Is there a gap in a chain of 4 species with biased exchange?

Each site of an infinite chain has the states |0⟩, |1⟩, |2⟩, |3⟩, and H = Σhᵢ, where hᵢ acts on 2 consecutive sites as 3P₁ + P₂ + 3P₃ + P₄ + P₅ + P₆ + P₇, with orthogonal projectors on
P₁: 3|01⟩ − |10⟩
P₂: |02⟩ − 4|20⟩
P₃: |03⟩ − 3|30⟩
P₄: 2|12⟩ − 3|21⟩
P₅: 2|13⟩ − 3|31⟩
P₆: 2|23⟩ − |32⟩
P₇: |22⟩
Bound Δ, the infimum of the positive spectrum over all finite defects and domain walls between zero-energy states.

All bounds are rounded outwards (lower ones down, upper ones up). The percentage width comes from the printed bounds, as does the factor after “at least”, which is rounded down.

The moves conserve the counts N(1), N(2) and N(3). Up to period 3, the repeating patterns on which no term acts are 0, 1 and 3.

Upper bounds. H maps a finite defect in such patterns only to other shapes and positions of it, and any positive level among these is at least Δ (z is the Bloch phase per step, tried at ±1). A search of hundreds of defects for low levels gave these examples:
- …000 1 000… only hops, in steps of 1. On it 10H = 30 − 9z − 9z⁻¹. At z = 1 this is 6/5.
- …000 2 000… only hops, in steps of 1. On it 17H = 17 − 4z − 4z⁻¹. At z = 1 this is 9/17.
- …111 2 111… only hops, in steps of 1. On it 13H = 13 − 6z − 6z⁻¹. At z = 1 this is 1/13.

On 3 sites, h₁+h₂ splits the strings on which it acts into connected classes. Those with the lowest nonzero levels are:
012 021 102 120 201 210: [[6647,−1020,−1989,0,0,0], [−1020,1660,0,0,−520,0], [−1989,0,793,−520,0,0], [0,0,−520,2760,0,−1020], [0,−520,0,0,8047,−1989], [0,0,0,−1020,−1989,2193]]/2210, eigenvalues 0, 0.491, 0.685, 1.52, 3.36, …
013 031 103 130 301 310: [[391,−60,−117,0,0,0], [−60,129,0,0,−117,0], [−117,0,78,−117,0,0], [0,0,−117,391,0,−60], [0,−117,0,0,702,−117], [0,0,0,−60,−117,129]]/130, characteristic polynomial x(1300x² − 5200x + 3603)(1300x³ − 13000x² + 34803x − 17406), eigenvalues 0, 0.646, 0.892, 3.11, 3.61, …
112 121 211 (and 2 more with this spectrum): [[4,−6,0], [−6,13,−6], [0,−6,9]]/13, eigenvalues 0, 7/13, 19/13
122 212 221: [[17,−6,0], [−6,13,−6], [0,−6,22]]/13, eigenvalues 7/13, 19/13, 2
123 132 213 231 312 321: [[72,−26,−30,0,0,0], [−26,33,0,0,−30,0], [−30,0,65,−30,0,0], [0,0,−30,97,0,−26], [0,−30,0,0,65,−30], [0,0,0,−26,−30,58]]/65, eigenvalues 0, 7/13 (×2), 19/13 (×2), 2
223 232 322: [[9,−2,0], [−2,5,−2], [0,−2,6]]/5, eigenvalues 3/5, 7/5, 2
233 323 332: [[4,−2,0], [−2,5,−2], [0,−2,1]]/5, eigenvalues 0, 3/5, 7/5

A short certificate, checked exactly, is M = 0.5{h₁,h₂} + 0.5{h₂,h₃} + {h₁,h₃} + ΣᵢΣ_P aᵢ(P) g(P) Pᵢ ≥ 0, where h = Σg(P) P:
projector | g | a₁, a₂, a₃ | g − Σa
P₁ | 3 | 0.88, 1.4, 0.68 | 0.04
P₂, P₆ | 1 | 0.2, 0.4, 0.36 | 0.04
P₃ | 3 | 0.7, 1.39, 0.87 | 0.04
P₄ | 1 | 0.25, 0.45, 0.26 | 0.04
P₅ | 1 | 0.21, 0.54, 0.21 | 0.04
P₇ | 1 | 0, 0.4, 0.56 | 0.04
The anticommutators have total weight 1 at each distance up to 2, as in H², and farther terms commute and have products ≥ 0. So the translates of M add up to at most H² − 0.04H, and Δ ≥ 0.04.

Lower bounds. Let εₘ be the least nonzero level of m consecutive terms with open ends. Terms more than 1 apart commute, so their products are ≥ 0, and ‖h‖ ≤ 3. Squaring the block and adding its translates, as Knabe did, then gives Δ ≥ (mεₘ − 3)/(m − 1), which no length below makes positive. More flexibly, a semidefinite program makes Σᵢⱼhᵢhⱼ/(m − |i − j|) − γΣhᵢ/m + Y⊗1 − 1⊗Y ≥ 0 on the block, where Y acts on the excited states of m − 1 terms, within each class of strings that they connect. Over all translates Y cancels and only distant products are missing, so H² ≥ γH and Δ ≥ γ.
m | largest matrix | εₘ ≥ | in the class of | unknowns in Y | γ | seconds
2 | 6 | 0.4907 | 012 | 7 | fails (≈ −0.22) | 0.04
3 | 24 | 0.3078 | 0112 | 106 | 0.0769230 | 0.2
4 | 60 | 0.2249 | 01112 | – | not run | 0.08
5 | 180 | 0.1805 | 011112 | – | not run | 0.3

What mattered at m = 3. Each version of that inequality is limited by a worst block state (uncertified), whose products at distance 0, 1, … add up to about the best γ, in units of its energy. With Y = 0 it has 22, 56, 22% of its energy on successive terms (averaged over degenerate states), whereas Y forces equal shares.
version | % of its energy in the leading parts of h | products by distance | γ
Y = 0 | P₅: 72, P₁: 14, P₃: 14 | 1.561, −1.660, 0.011 | none
no products beyond distance 1 | P₅: 69, P₄: 31 | 1.0000, −0.9231 | 0.0769230
full | P₅: 74, P₄: 26 | 1.0000, −0.9231, ≈0 | 0.0769230

So 0.0769230 ≤ Δ ≤ 1/13, a width of under 0.001% of the upper bound. The level ε₅ exceeds Δ by a factor of at least 2.3.